Lattice gas on the square bilayer, with V₁, V₁′, V₂′ and W

The infinite square bilayer consists of the integer points (x, y, z) with z = 0 or 1, with metric R² = x² + y² + z². Each site has an occupation n = 0 or 1, and H = Σ V nᵢnⱼ + Σ W nᵢnⱼnₖ, counting each pair once, with couplings labelled by symmetry class. W acts on every image of the right triangle (0,0,0), (1,0,0), (0,1,0) (4 per site).

class | R² | example | pairs per site
1 | 1 | (0,0,0) to (1,0,0), Δz = 0 | 2
1′ | 1 | (0,0,0) to (0,0,1), Δz = ±1 | 1/2
2′ | 2 | (0,0,0) to (1,1,0), Δz = 0 | 2

Bound the least energy per site E₀ at each density θ from 0 to 1, for (V₁, V₁′, V₂′, W) = (20, −11, 17, −1), (5, −2, 1, 1), (12, 10, 8, 1), (10, 10, 3, −1) and (3, 2, 1, −1).

With spatial averages θ = ⟨n⟩, P = ⟨nᵢnⱼ⟩ and T = ⟨nᵢnⱼnₖ⟩, the energy per site is E = 2V₁P₁ + (1/2)V₁′P₁′ + 2V₂′P₂′ + 4WT. An inequality that holds in every state of a small cluster can be averaged over all the cluster's symmetry images. That makes it a linear constraint on these moments in any configuration, periodic or not. Below, a, b, c, … are the values on a cluster's sites, in order, and brackets give the classes of their pairs. Coexisting domains of two structures attain the chord between their points (θ, E). Kanamori's method proves a chord to be E₀ by writing E minus the chord as a sum of nonnegative terms.

For (20, −11, 17, −1), E = 40P₁ − (11/2)P₁′ + 34P₂′ − 4T. A search of periodic cells suggests these structures, with moments (θ, P₁, P₁′, P₂′, T):
I: the empty lattice; (0, 0, 0, 0, 0); E = 0
II: particles only at (0,0,0), (0,0,1), with periods (2,0,0), (0,2,0) (8-site cell); (1/4, 0, 1/4, 0, 0); E = −11/8
III: particles only where y ≡ 0 mod 2 (4-site cell); (1/2, 1/4, 1/2, 0, 0); E = 29/4
IV: vacancies only at (0,0,0), (0,0,1), with periods (2,0,0), (0,2,0) (8-site cell); (3/4, 1/2, 3/4, 1/2, 1/4); E = 255/8
V: the full lattice; (1, 1, 1, 1, 1); E = 129/2

On the pair a (0,0,0), b (0,0,1) [in class 1′], L₁ = ⟨b(1−a)⟩ = θ − P₁′ ≥ 0.
On the right triangle a (0,0,0), b (1,0,0), c (0,1,0) [bc in class 2′; abc in T], L₂ = ⟨bc(1−a)⟩ = P₂′ − T ≥ 0.
Chord I–II is exact, as E + (11/2)θ = (11/2)L₁ + 4L₂ + 40P₁ + 30P₂′ ≥ 0.
On the square a (0,0,0), b (1,0,0), c (0,1,0), d (1,1,0) [ab, ac, bd, cd in class 1; ad, bc in 2′], the integer N = a+b+c+d has ⟨N⟩ = 4θ and ⟨N²⟩ = 4θ + 8P₁ + 4P₂′, so (N−1)(N−2) ≥ 0 gives L₃ = 1 − 4θ + 4P₁ + 2P₂′ ≥ 0.
Chord II–III is exact, as E − ((69/2)θ − 10) = (11/2)L₁ + 4L₂ + 10L₃ + 10P₂′ ≥ 0.
On (0,0,0), (1,1,0) [in class 2′], L₄ = ⟨(1−a)(1−b)⟩ = 1 − 2θ + P₂′ ≥ 0.
On (0,0,0), (1,0,0), (0,1,0) [ab, ac in 1; bc in 2′; abc in T], L₅ = ⟨(1−a)(1−b)(1−c)⟩ = 1 − 3θ + 2P₁ + P₂′ − T ≥ 0.
On the sites of L₃, N = a+b+c+d has ⟨N⟩ = 4θ and ⟨N²⟩ = 4θ + 8P₁ + 4P₂′, so (N−2)(N−3) ≥ 0 gives L₆ = 3 − 8θ + 4P₁ + 2P₂′ ≥ 0.
Chord III–IV is exact, as E − ((197/2)θ − 42) = (11/2)L₁ + 14L₄ + 4L₅ + 8L₆ ≥ 0.
On (0,0,0), (1,0,0) [in class 1], L₇ = ⟨(1−a)(1−b)⟩ = 1 − 2θ + P₁ ≥ 0.
Chord IV–V is exact, as E − ((261/2)θ − 66) = (11/2)L₁ + 30L₄ + 4L₅ + 32L₇ ≥ 0.

So at chemical potential μ the ground state has θ = 1/4 for −11/2 < μ < 69/2, θ = 1/2 for 69/2 < μ < 197/2 and θ = 3/4 for 197/2 < μ < 261/2. A linear program at fixed θ also bounds E₀, starting from the range that the one-site moment leaves each term alone (Fréchet's inequalities). The table gives its bound at the θ of II, III and IV as larger clusters are admitted, and the worst gap there, relative to the 75/8 by which III beats a random arrangement with the same θ, which has E = 133/8.

θ | 1/4 | 1/2 | 3/4 | gap
each term alone (Fréchet) | −19/8 | −19/4 | 239/8 | 128%
plus L on ≤ 3 sites | −11/8 | 29/4 | 255/8 | 0
plus L on ≤ 4 sites | −11/8 | 29/4 | 255/8 | 0

For (5, −2, 1, 1), E = 10P₁ − P₁′ + 2P₂′ + 4T. The candidates are:
I: θ = 0, E = 0
II: θ = 1/4, E = −1/4
VI: particles only where x + y ≡ 0 mod 2 (4-site cell); (1/2, 0, 1/2, 1/2, 0); E = 1/2
IV: θ = 3/4, E = 25/4
V: θ = 1, E = 15

Chord I–II is exact, as E + θ = L₁ + 10P₁ + 2P₂′ + 4T ≥ 0.
Chord II–VI is exact, as E − (3θ − 1) = L₁ + L₃ + 6P₁ + 4T ≥ 0.
On the sites of L₅, ⟨b(1−a)(1−c) + c(1−a)(1−b)⟩ = 2θ − 2P₁ − 2P₂′ + 2T, so L₈ = θ − P₁ − P₂′ + T ≥ 0.
Chord VI–IV is exact, as E − (23θ − 11) = L₁ + 3L₆ + 2L₇ + 4L₈ ≥ 0.
Chord IV–V is exact, as E − (35θ − 20) = L₁ + 6L₄ + 14L₇ + 4L₈ ≥ 0.
So θ = 1/4 for −1 < μ < 3, θ = 1/2 for 3 < μ < 23 and θ = 3/4 for 23 < μ < 35.

For (12, 10, 8, 1), E = 24P₁ + 5P₁′ + 16P₂′ + 4T. The candidates are:
I: θ = 0, E = 0
VII: particles only at (0,0,0), (0,1,1), with periods (2,0,0), (0,2,0) (8-site cell); (1/4, 0, 0, 0, 0); E = 0
VIII: particles only where y + z ≡ 0 mod 2 (4-site cell); (1/2, 1/4, 0, 0, 0); E = 6
IX: vacancies only at (0,0,0), (1,1,1), with periods (2,0,0), (0,2,0) (8-site cell); (3/4, 1/2, 1/2, 1/2, 1/4); E = 47/2
V: θ = 1, E = 49

Chord I–VII is exact, as E = 24P₁ + 5P₁′ + 16P₂′ + 4T ≥ 0.
Chord VII–VIII is exact, as E − (24θ − 6) = 6L₃ + 5P₁′ + 4P₂′ + 4T ≥ 0.
On the sites of L₁, L₉ = ⟨(1−a)(1−b)⟩ = 1 − 2θ + P₁′ ≥ 0.
On (0,0,0), (1,0,0), (0,1,0) [ab, ac in class 1; abc in T], L₁₀ = ⟨a(1−b)(1−c)⟩ = θ − 2P₁ + T ≥ 0.
Chord VIII–IX is exact, as E − (70θ − 29) = 8L₆ + 5L₉ + 4L₁₀ ≥ 0.
Chord IX–V is exact, as E − (102θ − 53) = 16L₄ + 32L₇ + 5L₉ + 4L₁₀ ≥ 0.
So θ = 1/4 for 0 < μ < 24, θ = 1/2 for 24 < μ < 70 and θ = 3/4 for 70 < μ < 102.

For (10, 10, 3, −1), E = 20P₁ + 5P₁′ + 6P₂′ − 4T. The candidates are:
I: θ = 0, E = 0
VII: θ = 1/4, E = 0
X: particles only where x + y + z ≡ 0 mod 2 (4-site cell); (1/2, 0, 0, 1/2, 0); E = 3
IX: θ = 3/4, E = 29/2
V: θ = 1, E = 27

Chord I–VII is exact, as E = 4L₂ + 20P₁ + 5P₁′ + 2P₂′ ≥ 0.
On the sites of L₁₀, ⟨ab(1−c) + ac(1−b)⟩ = 2P₁ − 2T, so L₁₁ = P₁ − T ≥ 0.
Chord VII–X is exact, as E − (12θ − 3) = 3L₃ + 4L₁₁ + 4P₁ + 5P₁′ ≥ 0.
Chord X–IX is exact, as E − (46θ − 20) = 4L₅ + L₆ + 8L₇ + 5L₉ ≥ 0.
Chord IX–V is exact, as E − (50θ − 23) = 2L₄ + 4L₅ + 12L₇ + 5L₉ ≥ 0.
So θ = 1/4 for 0 < μ < 12, θ = 1/2 for 12 < μ < 46 and θ = 3/4 for 46 < μ < 50.

For (3, 2, 1, −1), E = 6P₁ + P₁′ + 2P₂′ − 4T. The candidates are:
I: θ = 0, E = 0
VII: θ = 1/4, E = 0
X: θ = 1/2, E = 1
V: θ = 1, E = 5

Chord I–VII is exact, as E = 2L₂ + 2L₁₁ + 4P₁ + P₁′ ≥ 0.
On the square a (0,0,0), b (1,0,0), c (0,1,0), d (1,1,0), add these lines, whose means follow the arrows:
  −4(a + b + c + d) → −16θ
  4(ab + ac + bd + cd) → 16P₁
  4(ad + bc) → 8P₂′
  −3(abc + abd + acd + bcd) → −12T
Over 2⁴ states the least sum is −4, so L₁₂ = 1 − 4θ + 4P₁ + 2P₂′ − 3T ≥ 0.
Chord VII–X is exact, as E − (4θ − 1) = (1/3)L₃ + 2L₁₁ + (2/3)L₁₂ + P₁′ ≥ 0.
Chord X–V is exact, as E − (8θ − 3) = L₇ + L₉ + L₁₁ + L₁₂ ≥ 0.
So θ = 1/4 for 0 < μ < 4 and θ = 1/2 for 4 < μ < 8.

The searches whose results were kept took 0.4 s.